Seven quantum particles joined as a network of 10 bonds: bounds from springs

Seven distinguishable particles of mass 1 move in the one-dimensional continuum at zero total momentum. They are bonded along 12, 15, 16, 17, 23, 34, 36, 45, 46, 56, and H = Σpᵢ²/2mᵢ + Σ_bonds v(r), with ħ = 1. Bound the ground-state energy E for v = ln r and v = r^(3/2).

Bounds are rounded outwards (lower ones down, upper ones up), and the constants in their formulas in the safe direction. Percentages come from the printed numbers.

If the kinetic energy is at least Σap², with each p conjugate to its bond, then E is at least the sum of the lowest levels e(a) of ap² + v. The naive split divides each particle's 1/2m equally among its bonds. Any springs kr²/2 on the bonds give a split that wastes nothing: if their ground state has ⟨r²⟩ = (1/2)D on a bond, then a = kD²/2 and p = Σₗ⟨rₗ·r⟩pₗ/⟨r²⟩ (optimized Hall–Post). In the tables D, a and e are rounded down in turn, and sums count each bond of a row. For k = 1 the normal modes' z = ω² solve z⁶ − 20z⁵ + 158z⁴ − 624z³ + 1280z² − 1268z + 462 = 0, and are 0.848, 1.71, 2.81, 4.17, 4.81, 5.65, so Σω = ΣD ≈ 10.52.
bonds | naive a | D | a
12 | 1/8 + 1/4 = 3/8 | 1.114749 | 0.621332
15 | 1/8 + 1/6 = 7/24 | 1.013179 | 0.513265
16 | 1/8 + 1/8 = 1/4 | 0.964461 | 0.465092
17 | 1/8 + 1/2 = 5/8 | 1.302953 | 0.848843
23 | 1/4 + 1/6 = 5/12 | 1.139430 | 0.649150
34 | 1/6 + 1/6 = 1/3 | 1.039437 | 0.540214
36 | 1/6 + 1/8 = 7/24 | 0.991411 | 0.491447
45 | 1/6 + 1/6 = 1/3 | 1.030604 | 0.531072
46 | 1/6 + 1/8 = 7/24 | 0.960319 | 0.461106
56 | 1/6 + 1/8 = 7/24 | 0.961011 | 0.461771

For v = ln r, scaling gives e(a) ≥ −0.529838 + (ln a)/2. The best springs obey k ∝ 1/D, solved by iteration (0.06 s) and rounded.
bond | naive e | e at k = 1 | tuned k | D | a | e
12 | −1.0203 | −0.7678 | 0.78 | 1.24852 | 0.60793 | −0.7787
15 | −1.1460 | −0.8634 | 0.92 | 1.05858 | 0.51547 | −0.8612
16 | −1.2230 | −0.9126 | 0.98 | 0.99871 | 0.48873 | −0.8879
17 | −0.7649 | −0.6118 | 0.58 | 1.68248 | 0.82091 | −0.6286
23 | −0.9676 | −0.7459 | 0.76 | 1.27926 | 0.62187 | −0.7674
34 | −1.0792 | −0.8378 | 0.89 | 1.09237 | 0.53100 | −0.8464
36 | −1.1460 | −0.8851 | 0.95 | 1.03063 | 0.50454 | −0.8719
45 | −1.0792 | −0.8463 | 0.92 | 1.06470 | 0.52144 | −0.8555
46 | −1.1460 | −0.9170 | 1 | 0.97743 | 0.47768 | −0.8993
56 | −1.1460 | −0.9162 | 1 | 0.97536 | 0.47566 | −0.9014
Summing over bonds gives E ≥ −10.7182 (naive), −8.3039 (k = 1) and −8.2983 (tuned k). Parabolas α + 4.2 kr²/2 that touch v lie above it, so envelope theory gives Σα + (1/2)Σω ≤ −11.4642 + 4.8792 × √4.2, and E ≤ −1.4648. A Gaussian with variances sD has ⟨H⟩ ≤ 1.2198/s + 5 ln s − 5.7630, so E ≤ −7.8167 at s = 0.244. Write it as exp(−ρ²/4s). Any function of this hyperradius ρ sees at most −0.81320∇² + 10 ln ρ − 13.842 in 6 dimensions, the operator that reproduces those terms, so E ≤ −7.9450.
Thus −8.2983 ≤ E ≤ −7.9450. Relative to ⟨T⟩ = 5, the three splits fall short by 55%, 7.2% and 7.1%, and the envelope misses by 130%. Tuning the springs closes 2% of the gap left at k = 1.

For v = r^(3/2), scaling gives e(a) ≥ 1.00118 a^(3/7). The best springs obey k ∝ 1/D^(1/4), solved by iteration (0.07 s) and rounded.
bond | naive e | e at k = 1 | tuned k | D | a | e
12 | 0.6575 | 0.816463 | 0.96 | 1.136091 | 0.619537 | 0.815451
15 | 0.5904 | 0.752268 | 0.99 | 1.019672 | 0.514666 | 0.753147
16 | 0.5526 | 0.721155 | 1 | 0.969207 | 0.469681 | 0.724196
17 | 0.8185 | 0.933274 | 0.92 | 1.355019 | 0.844595 | 0.931270
23 | 0.6879 | 0.831933 | 0.95 | 1.163820 | 0.643376 | 0.828754
34 | 0.6252 | 0.768948 | 0.98 | 1.048914 | 0.539108 | 0.768273
36 | 0.5904 | 0.738393 | 0.99 | 0.998454 | 0.493470 | 0.739694
45 | 0.6252 | 0.763344 | 0.98 | 1.037920 | 0.527866 | 0.761366
46 | 0.5904 | 0.718500 | 1 | 0.963648 | 0.464308 | 0.720634
56 | 0.5904 | 0.718943 | 1 | 0.963492 | 0.464158 | 0.720534
Summing over bonds gives E ≥ 6.3285 (naive), 7.763221 (k = 1) and 7.763319 (tuned k). Parabolas α + 1.96 kr²/2 that touch v lie above it, so envelope theory gives Σα + (1/2)Σω ≤ 1.2066 + 5.1912 × √1.96, and E ≤ 8.4743. A Gaussian with variances sD has ⟨H⟩ ≤ 1.29779/s + 9.01072 s^(3/4), so E ≤ 7.7746 at s = 0.389. Functions of its hyperradius see at most −0.865194∇² + 2.42271 ρ^(3/2) in 6 dimensions, so E ≤ 7.7709.
Thus 7.763319 ≤ E ≤ 7.7709. Relative to the best upper bound, the three splits fall short by 19%, 0.099% and 0.098%, and the envelope misses by 9.1%. Tuning the springs closes 1% of the gap left at k = 1.